Slowest relaxation of a stirred mixture of 3 species

N particles react by
A + B ⇌ A + C, k = 3 forward, 2 back
A + B ⇌ 2C, k = 9 forward, 2 back
2B ⇌ 2C, k = 9 forward, 4 back
at rates k·nn′/N, or k·n(n − 1)/N for like reactants. Bound the master equation's least nonzero decay rate Δ, over all compositions, as N → ∞.

All bounds are rounded outwards (lower ones down, upper ones up). The percentage width comes from the printed bounds.

Write dp/dt = −Hp/N. Detailed balance holds at A:B:C = 1:2:3, so H is similar to a sum of positive terms hᵢⱼ, one for each pair of particles. Two particles: H = [[12,−2,0,−4], [−3,2,0,0], [0,0,18,−8], [−9,0,−18,12]] on AB,AC,BB,CC; and H = 0 on any other pair. So a pair term has norm at most 28.269.

Upper bounds. The fractions obey a′ = −9ab + 2c², b′ = −12ab + 2ac − 18b² + 10c², c′ = 21ab − 2ac + 18b² − 12c². Near an equilibrium, linear observables are eigenfunctions up to an error of order 1/√N, so each nonzero eigenvalue x of the linearized dynamics is at least Δ. Among the species present, its matrix is minus the Jacobian. For absent species it is instead minus the rate matrix of one such particle in that background, which counts as lost when a reaction leaves two of them. For example, by composition A:B:C,
1:0:0 has [[0,0,0], [0,12,−2], [0,−3,2]], x(x² − 14x + 18) = 0, so Δ ≤ 7 − √31 ≤ 1.4323.
1:2:3 has [[18,9,−12], [18,84,−62], [−36,−93,74]]/6, x(3x² − 88x + 225) = 0, so Δ ≤ (44 − √1261)/3 ≤ 2.830.

Lower bounds. H² sums products of pair terms that coincide (≥ 0), share one particle (T) or are disjoint (R ≥ 0). If T + tR ≥ κH for n particles and some fixed t, averaging over the n-subsets of N particles gives T + tR(n − 3)/(N − 3) ≥ κH(N − 2)/(n − 2). For large N the left side is at most H², so Δ ≥ κ/(n − 2). For n = 3, κ is the least generalized eigenvalue away from the zero mode. On the class of connected states on which H acts:
AAB,AAC,ABB,ABC,ACC,BBB,BBC,BCC,CCC: H = [[24,−4,0,0,−4,0,0,0,0], [−6,4,0,0,0,0,0,0,0], [0,0,42,−2,−8,0,0,−4,0], [0,0,−6,14,−4,0,0,0,−12], [−18,0,−18,−3,16,0,0,0,0], [0,0,0,0,0,54,0,−8,0], [0,0,0,0,0,0,18,0,−24], [0,0,−18,0,0,−54,0,12,0], [0,0,0,−9,0,0,−18,0,36]], T = [[300,−56,0,12,−64,0,0,0,0], [−84,20,0,0,12,0,0,0,0], [0,0,1152,−60,−216,0,0,−120,24], [72,0,−180,132,−16,0,144,12,−312], [−288,36,−486,−12,140,0,0,72,0], [0,0,0,0,0,1944,0,−288,0], [0,0,0,144,0,0,288,0,−576], [0,0,−540,18,144,−1944,0,324,0], [0,0,54,−234,0,0,−432,0,864]], (κ − 36)(6κ⁷ − 363κ⁶ + 6056κ⁵ + 2462κ⁴ − 619344κ³ + 2336616κ² + 1098072κ − 2726784) = 0, κ = −9.368
That proves nothing.

Lower bounds on Δ as n grows. Knabe's version uses only the n-particle gap ε and the pair term's norm, and the other columns are κ/(n − 2):
n | largest matrix | gap ε of H ≥ | Knabe (ε − 28.269)/(n − 2) | t = 0 | t = 1 | t = 100 | seconds
3 | 9 | 1.893 | none | fails (≈ −9.4) | fails (≈ −9.4) | fails (≈ −9.4) | 0.01
4 | 14 | 3.667 | none | fails (≈ −2.9) | fails (≈ −1.8) | fails (≈ −0.20) | 0.02
5 | 20 | 4.881 | none | fails (≈ −1.3) | fails (≈ −0.53) | 1.414 | 0.01
7 | 35 | 7.611 | none | fails (≈ −0.43) | 0.529 | 1.4246 | 0.02
10 | 65 | 11.88 | none | 0.0541 | 1.16 | 1.4279 | 0.03
15 | 135 | 19.01 | none | 0.363 | 1.28 | 1.4297 | 0.09
25 | 350 | 33.28 | 0.217 | 0.581 | 1.342 | 1.4308 | 0.8

So 1.4308 ≤ Δ ≤ 1.4323, a width of 0.10% of the upper bound. A worst state (uncertified) at n = 25, t = 100 has mean composition 96:<1:4%, against 100:0:0% for the best equilibrium above.